Stability against breakup of charges (−2, +4, −1, −1) of masses (10, 3, 3, 1)

Four point charges move in continuous three-dimensional space, with H = Σ pᵢ²/2mᵢ + Σᵢ<ⱼ qᵢqⱼ/rᵢⱼ and ħ = 1. Particles 1 to 4 have charges −2, +4, −1, −1 and masses 10, 3, 3, 1. E is the bottom of the spectrum, at zero total momentum. Labels such as 12 name groups of particles. Is there a bound state, and by how much?

All bounds are rounded outwards (lower ones down, upper ones up). Percentages come from the printed numbers and, except the first trial function's, are rounded down.

By the HVZ theorem the continuum starts at the lowest breakup into two fragments. A trial energy proves binding only against lower bounds on those. A fragment with no attraction counts as 0, and a pair with attraction −g/r and ν = 1/mᵢ + 1/mⱼ has −g²/(2ν). Triples are bounded below by a verified local energy (Barta) or by their pairs. Upper bounds come from Gaussians or from their own breakups. Rounded outwards:
12: g = 8, ν = 13/30, energy [−73.847, −73.846]
23: g = 4, ν = 2/3, energy −12
24: g = 4, ν = 4/3, energy −6
123: [−78.648, −78.497], at least 6.2% below its pair 12
124: [−75.846, −75.682], at least 2.4% below its pair 12
234: [−15.977, −15.940], at least 32% below its pair 23

The breakups are:
fragments | their charges | energy
123 + 4 | +1, −1 | [−78.648, −78.497]
124 + 3 | +1, −1 | [−75.846, −75.682]
12 + 34 | +2, −2 | [−73.847, −73.846]
234 + 1 | +2, −2 | [−15.977, −15.940]
14 + 23 | −3, +3 | −12
13 + 24 | −3, +3 | −6
134 + 2 | −4, +4 | 0
The lowest is 123 + 4. If the lowest breakup has oppositely charged fragments, their 1/r tail binds them. Here every breakup is of that type. So the system is bound whatever a trial function gives.

A first trial function is exp(−Σ aᵢⱼrᵢⱼ²), with a₁₂ = 96, a₂₃ = 2.7, a₂₄ = 0.19 and the rest zero. Its kinetic energy is (3/2)Σaν ≈ (3/2)(96 × 13/30 + 2.7 × 2/3 + 0.19 × 4/3) ≈ 65.5. Each ⟨1/r⟩ is √(8/(πΩ)), where Ω is the pair's resistance in a network of conductances aᵢⱼ: Ω₁₂ = 0.01042, Ω₁₃ = 0.3808, Ω₁₄ = 5.274, Ω₂₃ = 0.3704, Ω₂₄ = 5.263, Ω₃₄ = 5.634. The potential energy is −8 × 15.63 + 2 × 2.586 + 2 × 0.6949 − 4 × 2.622 − 4 × 0.6956 + 0.6723 ≈ −131.1. The total, about −65.6, is 17% short of −78.648.

Sums of such Gaussians, with every aᵢⱼ locally optimized as a random search adds terms, under a growing cap on their widths, give in ball arithmetic the upper bounds U. Margins are relative, and rounded down.
Gaussians | U | margin below −78.648 | below −78.497 (no proof) | seconds
1 | −66.9 | −15.0% | −14.8% | 0.02
3 | −77.7 | −1.21% | −1.02% | 0.07
8 | −78.7 | 0.0661% | 0.258% | 0.2
20 | −78.958 | 0.394% | 0.587% | 0.8
60 | −79.025 | 0.479% | 0.672% | 2.4
200 | −79.032 | 0.488% | 0.681% | 13

U first passes −78.648 with eight Gaussians. The system is bound, by at least 0.384. A separate splitting of H into triples gives E ≥ −79.47, so the binding energy is at most 0.973.

In the last trial state (⟨1/r⟩ is rounded so as to raise the energy, and ⟨r⟩ is uncertified):
pairs | qᵢqⱼ | ⟨1/r⟩ | ⟨r⟩ | ⟨r⟩ of the pair alone
12 | −8 | 18.462 | 0.0812 | 0.0813
13 | +2 | 4.3010 | 0.334 | –
14 | +2 | 1.0926 | 1.41 | –
23 | −4 | 4.4396 | 0.336 | 0.250
24 | −4 | 1.0959 | 1.42 | 0.500
34 | +1 | 0.98952 | 1.47 | –